The best shape of cluster for the Hubbard model on the hyperhoneycomb lattice at n = 3/4

Spin-½ electrons move on an infinite three-dimensional lattice with sites A, B, C and D in each cell. Each cell's bonds, with the far end's cell offset in brackets, are of two types:
  α (zigzag chains): A–B, C–D, B–A(1,0,0), D–C(0,1,0), with t = 1
  β (between chains): B–C, D–A(0,0,1), with t = 0.5
Each site has three bonds.

  H = −Σ_bonds t T_ij + Σ_sites U d_i,

with T_ij = Σ_σ (c†_iσ c_jσ + h.c.), n_i = n_i↑ + n_i↓ and d_i = n_i↑ n_i↓. Here U = 10. There are n = 3/4 electrons per site, or 3 per cell, and e is the ground-state energy per site.

Which of these clusters of five sites gives the highest lower bound on e? Sites are named by position, so B100 is site B of cell (1,0,0).
  (a) A000 B000 C000 D000 A001
  (b) A001 B001 C001 D100 A101
  (c) B000 C000 D000 B010 C010
  (d) A000 B000 A100 B100 C100
  (e) A000 B000 C000 A100 B100
  (f) A000 B000 C000 D000 C010
  (g) A000 B000 C000 D000 A100

Bounds are rounded outwards (lower ones down, upper ones up). Gaps come from the printed numbers.

Averaging a ground state over the lattice's symmetries keeps its energy and gives equivalent terms equal means. All sites are equivalent. So if a cluster operator h has the same total coefficient, for each type of term, as one cell of H − μ Σ n_i, then 4e − 3μ = ⟨h⟩, which is at least the lowest level λ of h over all sectors of particle number and Sᶻ. Each bound has its own best μ, and a cluster's means refer to a mixture of the lowest states of h with the right density. A cell has four α bonds and two β bonds, so with the sites numbered as listed, equal weights are:
cluster | bonds | shape | weight of a bond (α, β) | of a site
(a) | α 12 34, β 23 45 | path | 2, 1 | 4/5
(b) | α 12 25, β 23 45 | tree | 2, 1 | 4/5
(c) | α 23 35, β 12 45 | path | 2, 1 | 4/5
(d) | α 12 23 34, β 45 | path | 4/3, 2 | 4/5
(e) | α 12 24 45, β 23 | tree | 4/3, 2 | 4/5
(f) | α 12 34 45, β 23 | path | 4/3, 2 | 4/5
(g) | α 12 25 34, β 23 | tree | 4/3, 2 | 4/5

Upper bounds come from trial states. Uncorrelated sites, filled at random so as to minimize just the on-site terms, have energy 0. A Hartree–Fock state in a doubled cell (local spins up to 0.48, a net spin of 0.16 per site, densities that differ by up to 0.34 on equivalent sites) gives e ≤ −0.4896. Separate rods holding 7/9 of the bonds, in matrix-product states of bond dimension 120, give e ≤ −0.5675. A gap is the distance from a lower bound to −0.5675, relative to the energy 0.5675 gained over the uncorrelated sites.

Each bound is at its best μ. N lists the particle numbers in one optimal mixture, with uncertified probabilities.
cluster | equal weights | optimized weights | gap | N | seconds
(a) | −1.0543 | −0.9845 | 73% | 3 (0.25), 4 (0.75) | 0.2
(b) | −1.0416 | −0.8526 | 50% | 3 (0.25), 4 (0.75) | 0.2
(c) | −1.0517 | −0.9115 | 61% | 3 (0.25), 4 (0.75) | 0.1
(d) | −0.9409 | −0.8997 | 59% | 3 (0.25), 4 (0.75) | 0.2
(e) | −0.9053 | −0.8218 | 45% | 3 (0.25), 4 (0.75) | 0.2
(f) | −0.9532 | −0.9180 | 62% | 3 (0.25), 4 (0.75) | 0.1
(g) | −0.9242 | −0.8503 | 50% | 3 (0.25), 4 (0.75) | 0.2

Cluster (e) is best either way. Reweighting helps (b) most, by 0.1890.

The weights of (a), at μ = 0.6, round to
  h = −1.7 T_12 − 2.3 T_34 − 0.8 T_23 − 0.2 T_45 + 7.08 d_1 + 9.71 d_2 + 12.42 d_3 + 10.46 d_4 + 0.33 d_5 − 0.28 n_1 − 0.72 n_2 − 0.88 n_3 − 0.54 n_4 + 0.02 n_5.
With 0, 1, 2, … electrons the lowest levels are about 0.00, −3.25, −5.47, −5.741, −5.736, −5.41, −4.96, 2.10, 11.45, 21.92, 35.20. The proved minimum gives e ≥ [−5.7415 + 0.6 × 3]/4 ≥ −0.9854. A separate certificate, not shown, has less rounded coefficients, and its own minimum over all particle numbers gives −0.9845.

The weights of (g), at μ = 1.27, round to
  h = −3.71(T_12 + T_25)/2 − 0.29 T_34 − T_23 + 14.84(d_1 + d_5)/2 + 20.49 d_2 + 3.25 d_3 + 1.42 d_4 − 2.27(n_1 + n_5)/2 − 2.53 n_2 − 0.25 n_3 − 0.03 n_4.
The levels are about 0.00, −4.69, −6.79, −7.210, −7.212, −6.99, −5.51, −2.40, 3.39, 11.26, 29.84. The proved minimum gives e ≥ [−7.2124 + 1.27 × 3]/4 = −0.8506. A separate certificate with less rounded coefficients gives −0.8503.

For (e), at μ = 0.99, h is the sum over rows of the coefficient times the average of the operators.
operators | equal share | mean at equal shares (uncertified) | optimized coefficient, rounded
T_ij on α bonds, total −4:
  T_12 | 1/3 | 0.96 | −1.35
  T_24 | 1/3 | 0.79 | −1.95
  T_45 | 1/3 | 1.05 | −0.7
d_i, total 40:
  d_1 | 1/5 | 0.01 | 4.93
  d_2 | 1/5 | 0.04 | 18.67
  d_3 | 1/5 | 0.004 | 2.41
  d_4 | 1/5 | 0.04 | 11.52
  d_5 | 1/5 | 0.02 | 2.47
n_i, total −3.96:
  n_1 | 1/5 | 0.72 | −0.5
  n_2 | 1/5 | 0.67 | −2.01
  n_3 | 1/5 | 0.76 | −0.21
  n_4 | 1/5 | 0.78 | −1.14
  n_5 | 1/5 | 0.82 | −0.1
The terms that leave no choice add −T_23.
The levels are about 0.00, −4.11, −5.88, −6.256, −6.258, −5.81, −3.51, −0.87, 3.75, 14.67, 32.08. The proved minimum gives e ≥ [−6.2576 + 0.99 × 3]/4 = −0.8219. A separate certificate with less rounded coefficients gives −0.8218. Equal weights let ⟨T_45⟩ exceed ⟨T_24⟩ by 0.26, and the optimum brings both to about 0.84.

The gap 0.2543 of (e) splits among the terms of H by the difference of their uncertified means:
term | coefficient per site | mean in the bound | in the best trial state | part of the gap
T_ij on α bonds | −1 | 0.8440 | 0.6414 | 0.2026
T_ij on β bonds | −0.25 | 0.6950 | 0.1966 | 0.1246
d_i | 10 | 0.0196 | 0.0123 | −0.0730
These approximate parts add up to 0.2542.

Two shapes can share H, each adding its own λ. Pairing (e) with (a), (b), (c), (d), (f) or (g) gains nothing at this precision.

Result: −0.8218 ≤ e ≤ −0.5675, a gap of 45%. The lower bound comes from the separate certificate for cluster (e). The best mean-field energy found, −0.4896, is too high by 0.0779 to 0.3322.

With U tripled, the optimized bounds become (a) −0.7452, (b) −0.6929, (c) −0.7168, (d) −0.7067, (e) −0.6718, (f) −0.7160 and (g) −0.6890, so the lead is unchanged.